16 spin-polarized electrons on Haldane's sphere at 2l = 43 with Coulomb repulsion in graphene's n = 1 level

N = 16 spin-polarized electrons share the 44 orbitals of one Landau level on a sphere, a finite shell with l = 43/2. That is one flux quantum above the value 2l = (5/2) N + 2 of the conjugate Read–Rezayi ν = 2/5 state. With n_m the number of pairs of angular momentum 2l − m (m odd), and Haldane's pseudopotentials V_m as coefficients,
H = 0.5153 n₁ + 0.3113 n₃ + 0.2411 n₅ + 0.2058 n₇ + 0.1836 n₉ + 0.1681 n₁₁ + 0.1567 n₁₃ + 0.1479 n₁₅ + 0.1409 n₁₇ + 0.1352 n₁₉ + 0.1305 n₂₁ + 0.1266 n₂₃ + 0.1234 n₂₅ + 0.1207 n₂₇ + 0.1184 n₂₉ + 0.1166 n₃₁ + 0.1151 n₃₃ + 0.1139 n₃₅ + 0.1129 n₃₇ + 0.1123 n₃₉ + 0.1118 n₄₁ + 0.1117 n₄₃.
These are the rounded values for 1/r (in units of e²/εℓ) in graphene's n = 1 level (equal parts of n = 0 and n = 1), with r the chord in magnetic lengths ℓ and radius √21. There is no neutralizing background. Bound the ground-state energy E.

Bounds are rounded outwards (lower ones down, upper ones up), and the certificate's constant down. Gaps come from the printed numbers.

The 22 numbers n_m ≥ 0 sum to 120. Spread evenly over the pair states they give 24.323, the mean energy of all 4.2×10¹¹ states. The occupations 10000001111110000000000000111111100000000110 of the L_z orbitals give E ≤ 22.536. An unrestricted determinant (0.6 s) gives E ≤ 22.155. Gaps to the best upper bound are given as shares of the 2.168 gained below that mean.

Minimizing ⟨H⟩ over mean n_m, under conditions that every state obeys, bounds E from below. The rank-k density multipole has the square G_k = 16 + 2 Σ R_k(m) n_m ≥ 0, where the 6j symbol in R_k(m) = 44(−1)^m{43/2 43/2 43−m; 43/2 43/2 k} makes it a polynomial in x = (43 − m)(44 − m)/967.5 − 1: R₁ = x, R₂ = (1935 x² + 2 x − 645)/1288.
With G₁ alone, the minimum 18.562 has n₁₃ ≈ 92.54 and n₁₅ ≈ 27.46, where R₁ ≈ −0.039, −0.161 and G₁ = 0. Dually, with rounded multipliers, every V_m ≥ 0.1594 + 0.0722 R₁, and Σ R_k n_m ≥ −8, so E ≥ 120·0.1594 − 8·0.0722 ≥ 18.550.
With G₁ and G₂ alone, the minimum 20.013 has n₇ ≈ 4.58, n₉ ≈ 85.93 and n₄₃ ≈ 29.49, where R₂ ≈ −0.287, −0.421, 1.000 and G₁ = G₂ = 0. Dually, again with rounded multipliers, every V_m ≥ 0.1771 + 0.1103 R₁ + 0.0449 R₂, so E ≥ 120·0.1771 − 8·0.1552 ≥ 20.010.
With G₁, …, G₃ alone, the minimum 20.938 has n₅ ≈ 25.81, n₇ ≈ 36.81, n₂₃ ≈ 18.67 and n₂₅ ≈ 38.71, where R₃ ≈ −0.423, −0.434, 0.398, 0.296 and G₁ = G₂ = G₃ = 0.
With G₁, …, G₄ alone, the minimum 21.210 has n₃ ≈ 0.787, n₅ ≈ 48.35, n₁₇ ≈ 3.62, n₁₉ ≈ 54.79 and n₄₃ ≈ 12.45, where R₄ ≈ −0.418, −0.345, 0.122, −0.071, 1.000 and G₁ = G₂ = G₃ = G₄ = 0.
Each row gives the bound, and the multipole that its minimum violates most, both from unrounded n_m.
conditions | E ≥ | gap | worst multipole | time
G_k, k ≤ 1 | 18.562 | 166% | G₂ = −102 | 1 ms
G_k, k ≤ 2 | 20.013 | 99% | G₃ = −102 | 2 ms
G_k, k ≤ 3 | 20.938 | 56% | G₄ = −55 | 3 ms
G_k, k ≤ 4 | 21.210 | 44% | G₁₁ = −50 | 4 ms
G_k, k ≤ 5 | 21.389 | 35% | G₉ = −17 | 5 ms
G_k, k ≤ 6 | 21.389 | 35% | G₉ = −17 | 6 ms
G_k, k ≤ 8 | 21.389 | 35% | G₉ = −17 | 7 ms
G_k, k ≤ 10 | 21.399 | 35% | G₂₁ = −13 | 10 ms
G_k, k ≤ 12 | 21.399 | 35% | G₂₁ = −13 | 10 ms
G_k, k ≤ 16 | 21.399 | 35% | G₂₁ = −14 | 30 ms
G_k, k ≤ 20 | 21.406 | 35% | G₂₁ = −6.0 | 40 ms
G_k, k ≤ 28 | 21.409 | 34% | G₃₂ = −1.4 | 90 ms
G_k, k ≤ 43 | 21.410 | 34% | all ≥ 0 | 0.3 s
Onsager's choice, subtracting the potential's own multipole expansion, gives 20.835 (gap 61%).

A rounded certificate for the full linear program subtracts
0.08 G₁ + 0.0546 G₂ + 0.0319 G₃ + 0.0144 G₄ + 0.0043 G₅ + 0.0005 G₉ + 0.0007 G₁₇ + 0.0014 G₁₈ + 0.0014 G₁₉ + 0.0013 G₂₀ + 0.0008 G₂₁ + 0.0002 G₃₂ + 0.0002 G₃₃
from H, leaving the constant −3.067200 and pair energies ≥ 0.203852. So E ≥ 120·0.203852 − 3.067200 ≥ 21.395. The best trial state's excess of 0.760 over that sits, by unrounded values, in n₁ (35%), G₃ (17%), G₂ (15%), G₄ (11%), G₁ (8%) and G₅ (4%), with the other 10% in smaller terms. The unrounded certificate, which isn't printed, proves the stronger 21.410.

For cubic O, O†O + OO† has no three-body part, so it constrains the n_m too. Its positivity for O = a†a†a† (T1: 60 blocks up to 7×7, 0.2 s) gives 21.419 (gap 34%). Adding O = a†a†a (T2: 64 blocks up to 22×22, 0.7 s) gives 21.578 (gap 27%). In all, 21.578 ≤ E ≤ 22.155, with the lower bound from the run with T2, whose own certificate isn't printed.

The mean n_m for m ≤ 19 at each optimum, and the structure factor from all the unrounded n_m (uncertified):
m | x | spread evenly | linear program | + T1, T2 | best trial
1 | 0.87 | 10.78 | 0 | 0.00 | 3.16
3 | 0.70 | 10.27 | 9.13 | 16.30 | 12.51
5 | 0.53 | 9.77 | 31.82 | 14.69 | 14.58
7 | 0.38 | 9.26 | 2.27 | 8.19 | 8.93
9 | 0.23 | 8.75 | 0 | 5.50 | 5.56
11 | 0.09 | 8.25 | 1.59 | 6.78 | 6.50
13 | −0.04 | 7.74 | 5.70 | 8.87 | 8.90
15 | −0.16 | 7.23 | 24.98 | 9.59 | 9.99
17 | −0.27 | 6.72 | 9.39 | 8.71 | 9.02
19 | −0.38 | 6.22 | 4.36 | 6.91 | 6.92
G_k/16 for k = 1, …, 12, linear program: 0, 0, 0, 0, 0, 0.76, 4.16, 1.16, 0, 0.21, 0.77, 1.42.
+ T1, T2: 0.00, 0.02, 0.06, 0.15, 0.33, 0.93, 2.11, 1.41, 1.18, 1.05, 0.95, 0.84.
Best trial: 0.05, 0.13, 0.25, 0.37, 0.49, 0.78, 2.01, 0.99, 0.84, 0.87, 0.85, 0.88.

Adding ⟨H⟩ ≤ 22.155 and extremizing each quantity proves that every ground state has ⟨n₁⟩ ≤ 5.57, 2.59 ≤ ⟨n₃⟩ ≤ 23.16, 2.28 ≤ ⟨G₇⟩ ≤ 49.30 and G₁ ≤ 6.60. As L(L + 1) = 483.75 G₁, its angular momentum is L ≤ 56, out of a possible 224.